Four estimates tested against bounds for the Bose–Hubbard model on the complete graph of five sites

The bonds ⟨ij⟩ are 1–2, 1–3, 1–4, 1–5, 2–3, 2–4, 2–5, 3–4, 3–5, 4–5. N bosons have H = −Σ t(bᵢ†bⱼ + bⱼ†bᵢ) + Σ U nᵢ(nᵢ − 1)/2. On which side of the lowest eigenvalue E₀ do the usual estimates from three moments of a state φ fall?
  (a) N = 6; t = 1; U = 2; φ is spread over all configurations
  (b) N = 6; t = 1; U = 3; φ is built from a configuration of lowest energy

Bounds are rounded outwards (lower ones down, upper ones up), while estimates and Ritz values are rounded to the nearest. Percentages come from the rounded numbers as printed.

(a) Use the symmetric wavefunction ψ of the N positions, labelled by the sites' occupations. A hop from a site with n bosons then carries a factor n. No off-diagonal element is positive, so by Perron–Frobenius some ground state is nonnegative and has every symmetry. Up to the site permutations (1 2 3 4 5) and (1 2), the amplitudes (with their weights) are ψ₁ on 60000 (5), ψ₂ on 51000 (120), ψ₃ on 42000 (300), ψ₄ on 41100 (900), ψ₅ on 33000 (200), ψ₆ on 32100 (3600), ψ₇ on 31110 (2400), ψ₈ on 22200 (900), ψ₉ on 22110 (5400), ψ₁₀ on 21111 (1800). The weight w counts the configurations that share an amplitude, times N!/Π nᵢ!. H is symmetric for the squared norm Σ wψ², and ⟨H⟩ = Σ wψ(Hψ)/Σ wψ². On the amplitudes, H acts as
  (Hψ)₁ = 30ψ₁ − 24ψ₂
  (Hψ)₂ = −ψ₁ + 17ψ₂ − 5ψ₃ − 15ψ₄
  (Hψ)₃ = −2ψ₂ + 14ψ₃ − 6ψ₄ − 4ψ₅ − 12ψ₆
  (Hψ)₄ = −2ψ₂ − 2ψ₃ + 8ψ₄ − 8ψ₆ − 8ψ₇
  (Hψ)₅ = −6ψ₃ + 12ψ₅ − 18ψ₆
  (Hψ)₆ = −ψ₃ − 2ψ₄ − ψ₅ + ψ₆ − 4ψ₇ − 3ψ₈ − 6ψ₉
  (Hψ)₇ = −3ψ₄ − 6ψ₆ + 3ψ₇ − 9ψ₉ − 3ψ₁₀
  (Hψ)₈ = −12ψ₆ + 6ψ₈ − 12ψ₉
  (Hψ)₉ = −4ψ₆ − 4ψ₇ − 2ψ₈ − 6ψ₉ − 4ψ₁₀
  (Hψ)₁₀ = −4ψ₇ − 12ψ₉ − 6ψ₁₀

φ = (1, 1, 1, 1, 1, 1, 1, 1, 1, 1) has Hφ = (6, −4, −10, −12, −12, −16, −18, −18, −20, −22) and H²φ = (276, 156, 180, 204, 204, 276, 324, 324, 380, 444). Its means of H, H² and H³ are −281250/15625, 5212500/15625, −97065000/15625, so its energy is η = −18, with variance σ² = 48/5 and third central moment κ = 3456/25. In the span of φ and Hφ, the Ritz values are η + y ± √(y² + σ²) with y = κ/(2σ²), here −54/5 ± √(1296/25 + 48/5) ≈ −18.638, −2.962, and φ's squared overlap with the lower state is p = [1 + y/√(y² + σ²)]/2 ≈ 0.959.

For any positive ψ, the lowest level is a weighted average of the entry-by-entry ratios Hψ/ψ, as the overlap of ψ with that nonnegative ground state shows. So the least ratio is a lower bound (Barta), while ⟨H⟩ is an upper bound. ψ = (8, 15, 22, 26, 25, 34, 41, 40, 48, 58) gives Hψ = (−120, −253, −386, −466, −444, −637, −765, −744, −900, −1088), with ratios of about −15, −16.87, −17.55, −17.92, −17.76, −18.74, −18.66, −18.6, −18.75, −18.76. The least gives E₀ ≥ −544/29 ≥ −18.7587, and ⟨H⟩ = (−4800 − 455400 − 2547600 − 10904400 − 2220000 − 77968800 − 75276000 − 26784000 − 233280000 − 113587200)/(320 + 27000 + 145200 + 608400 + 125000 + 4161600 + 4034400 + 1440000 + 12441600 + 6055200) ≤ −18.7001.

Hence −18.7587 ≤ E₀ ≤ −18.7001, a gap of 0.28% of the trial energy's depth below the best unsymmetrized configuration (at 2). Numerically (uncertified) E₀ ≈ −18.7017, so the lower bound has 97% of the slack.

Set against that enclosure, the estimates from φ (with the Ritz values and p unrounded) are
  Weinstein, η − σ: −21.098, below E₀
  Temple, η − σ²/(β − η) with the upper Ritz value for β: −18.638, above E₀
  Davidson, which multiplies the lower Ritz value's gain on η by 2 − p: −18.664, above E₀
  connected moments, η − σ⁴/κ: −18.667, above E₀
Temple's formula has returned the lower Ritz value, an upper bound: it needs a β that is at most the second level.

(b) Now
  (Hψ)₁ = 45ψ₁ − 24ψ₂
  (Hψ)₂ = −ψ₁ + 27ψ₂ − 5ψ₃ − 15ψ₄
  (Hψ)₃ = −2ψ₂ + 21ψ₃ − 6ψ₄ − 4ψ₅ − 12ψ₆
  (Hψ)₄ = −2ψ₂ − 2ψ₃ + 14ψ₄ − 8ψ₆ − 8ψ₇
  (Hψ)₅ = −6ψ₃ + 18ψ₅ − 18ψ₆
  (Hψ)₆ = −ψ₃ − 2ψ₄ − ψ₅ + 5ψ₆ − 4ψ₇ − 3ψ₈ − 6ψ₉
  (Hψ)₇ = −3ψ₄ − 6ψ₆ + 6ψ₇ − 9ψ₉ − 3ψ₁₀
  (Hψ)₈ = −12ψ₆ + 9ψ₈ − 12ψ₉
  (Hψ)₉ = −4ψ₆ − 4ψ₇ − 2ψ₈ − 4ψ₉ − 4ψ₁₀
  (Hψ)₁₀ = −4ψ₇ − 12ψ₉ − 5ψ₁₀

φ = (0, 0, 0, 0, 0, 0, 0, 0, 0, 1) has Hφ = (0, 0, 0, 0, 0, 0, −3, 0, −4, −5) and H²φ = (0, 0, 0, 24, 0, 36, 33, 48, 48, 85). Its means of H, H² and H³ are −9000/1800, 153000/1800, −2039400/1800, so η = −5, with σ² = 60 and κ = −108. The Ritz values are −59/10 ± √(81/100 + 60) ≈ −13.698, 1.898, and p ≈ 0.442.

ψ = (3, 6, 10, 13, 12, 19, 25, 24, 31, 41) gives Hψ = (−9, −86, −156, −202, −186, −311, −405, −384, −512, −677), with ratios of about −3, −14.33, −15.6, −15.54, −15.5, −16.37, −16.2, −16, −16.52, −16.51. The least gives E₀ ≥ −512/31 ≥ −16.5162, and ⟨H⟩ = (−135 − 61920 − 468000 − 2363400 − 446400 − 21272400 − 24300000 − 8294400 − 85708800 − 49962600)/(45 + 4320 + 30000 + 152100 + 28800 + 1299600 + 1500000 + 518400 + 5189400 + 3025800) ≤ −16.4172.

Hence −16.5162 ≤ E₀ ≤ −16.4172, a gap of 0.51% of the trial energy's depth below the best unsymmetrized configuration (at 3). Numerically E₀ ≈ −16.4192, so the lower bound has 98% of the slack.

Set against that enclosure, the estimates from φ (with the Ritz values and p unrounded) are
  Weinstein: −12.746, above E₀
  Temple: −13.698, above E₀
  Davidson: −18.549, below E₀
  connected moments: 28.333, above E₀
Weinstein's interval η ± σ always holds some level, but here not the lowest.